Classical spins with compass and single-ion terms on the square-octagon lattice, with J₁, K₁, J₂ and A

The infinite square-octagon lattice consists of the integer points (x, y) with exactly one coordinate divisible by 3, with metric R² = x² + y². Each site has a classical unit vector S in three dimensions, and each pair of class 1 has the energy J₁ S·S′ + K₁(n·S)(n·S′) and each pair of class 2 has the energy J₂ S·S′. For the separation (x, y) from S to S′, n is the shortest integer vector along (x, y, 0). Each site adds A S_z².

class | R² | example | pairs per site
1 | 1 | (1,0) to (2,0) | 1/2
2 | 2 | (1,0) to (0,1) | 1

Bound the ground-state energy per site, E₀, for (J₁, K₁, J₂, A) = (−1, −6, −2, −2), (−5, 5, 2, 1), (−1, 2, 3, 1) and (1, −6, 3, 3).

Decimal bounds are rounded outwards (lower ones down, upper ones up). Gaps come from the printed bounds.

The Luttinger–Tisza method relaxes |S| = 1 on every site to ⟨|S|²⟩ = 1 on average. The energy is then a quadratic form in Fourier modes, so E₀ ≥ min λ(k), where λ is the lowest eigenvalue of Λ = ½ Σ M e^(ik·r), summed over the separations r from one sublattice to another, with M the matrix of a bond S·MS′ (and twice the single-ion matrix at r = 0). Here k·r = ux + vy, and the sublattices are those of (0,1), (1,0), (0,2) and (2,0). The nonzero upper entries are
Λ(1x,2x) = Λ(1y,2y) = Λ(1z,2z) = (1/2)J₂ e^(i(u−v))
Λ(1x,3x) = Λ(1z,3z) = (1/2)J₁ e^(iv)
Λ(1x,4x) = Λ(1y,4y) = Λ(1z,4z) = Λ(2x,3x) = Λ(2y,3y) = Λ(2z,3z) = (1/2)J₂ e^(i(−u−v))
Λ(1y,3y) = (1/2)J₁ e^(iv) + (1/2)K₁ e^(iv)
Λ(1z,1z) = Λ(2z,2z) = Λ(3z,3z) = Λ(4z,4z) = A
Λ(2x,4x) = (1/2)J₁ e^(iu) + (1/2)K₁ e^(iu)
Λ(2y,4y) = Λ(2z,4z) = (1/2)J₁ e^(iu)
Λ(3x,4x) = Λ(3y,4y) = Λ(3z,4z) = (1/2)J₂ e^(i(−u+v))

Symmetric points of the zone, with some exact eigenvalues, are:
k₁ = (0°, 0°): (−J₁ − K₁)/2 (×2), −J₁/2 (×2), (J₁ − 2J₂ + 2A)/2, (2A − J₁)/2 (×2), (J₁ + 2J₂ + 2A)/2, and four more
k₂ = (60°, 0°): (−J₁ − K₁)/2, −J₁/2, J₁/2, (J₁ + K₁)/2, (2A − J₁)/2, (J₁ + 2A)/2, and six more
k₃ = (60°, 60°): (2A − J₁ − 2J₂)/2, J₁/2 (×2), (J₁ + K₁)/2 (×2), (J₁ + 2A)/2 (×2), (2J₂ + 2A − J₁)/2, and four more

For (−1, −6, −2, −2), the largest singular value of M is 7 in class 1 and 2 in class 2, and the single-ion term is at least −2, so term by term E₀ ≥ −(1/2)·7 − 2 − 2 = −15/2.
In floating point, λ = −9/2, −4.3284, −7/2 at the symmetric points. The least found is −9/2, at k₁. A grid of N steps along each reciprocal period misses at most B(2π/N)²/8, where B sums bounds on Λ's second derivatives in those phases. With B = 11/9, the grids N = 8, 64, 8192 (refined only where needed, in interval arithmetic) each have the least λ = −9/2, and so prove E₀ ≥ −4.595, −4.5015, −4.5001, in 0.3 s.
Parallel spins along (0,0,−1) have energies per site, coupling by coupling, of (−1/2, 0, −2, −2) and E = −9/2. So −4.5001 ≤ E₀ ≤ −9/2. Relative to the size of the upper bound, the gaps were 67% (terms) and 0.0022% (Luttinger–Tisza, all from the grid and rounding).

For (−5, 5, 2, 1), the largest singular value of M is 5 in class 1 and 2 in class 2, and the single-ion term is at least 0, so term by term E₀ ≥ −(1/2)·5 − 2 = −9/2.
Here λ = −3.6085, −3.6085, −5/2 at the symmetric points. The least found is −3.6085, at k₁ and k₂. With B = 1, the grids N = 8, 64, 8192 each have the least λ = −3.6084953, and so prove E₀ ≥ −3.686, −3.6098, −3.6085, in 30 s.
Coplanar spins with periods (3,0), (0,3), pointing along [970,1749,0] at (1,0), (2,0); [−1749,−970,0] at (0,1), (0,2), have energies (−5/2, 0.58808, −1.69657, 0) and E ≤ −3.6084. So −3.6085 ≤ E₀ ≤ −3.6084. The gaps were 25% (terms) and 0.0028% (Luttinger–Tisza, all from the grid and rounding).

For (−1, 2, 3, 1), the largest singular value of M is 1 in class 1 and 3 in class 2, and the single-ion term is at least 0, so term by term E₀ ≥ −(1/2)·1 − 3 = −7/2.
Here λ = −3.0414, −7/2, −3.0414 at the symmetric points. The least found is −7/2, at k₂.
Collinear spins with periods (3,0), (0,6), pointing along [0,−1,0] at (1,0), (2,0), (0,2), (0,4); [0,1,0] at (0,1), (0,−1), (1,3), (2,3), have energies (0, −1/2, −3, 0) and E = −7/2. So E₀ = −7/2.

For (1, −6, 3, 3), the largest singular value of M is 5 in class 1 and 3 in class 2, and the single-ion term is at least 0, so term by term E₀ ≥ −(1/2)·5 − 3 = −11/2.
Here λ = −4.3541, −4.6623, −5/2 at the symmetric points. The least found is −4.6623, at k₂. With B = 11/9, the grids N = 8, 64, 8192 each have the least λ = −4.66228, and so prove E₀ ≥ −4.757, −4.6638, −4.6623, in 0.1 s.
Coplanar spins, optimized in the 16-site cell with periods (6,0), (0,6) (directions not listed), have energies (0.15814, −1.97442, −2.84599, 0) and E ≤ −4.6622. So −4.6623 ≤ E₀ ≤ −4.6622. The gaps were 18% (terms) and 0.0021% (Luttinger–Tisza, all from the grid and rounding).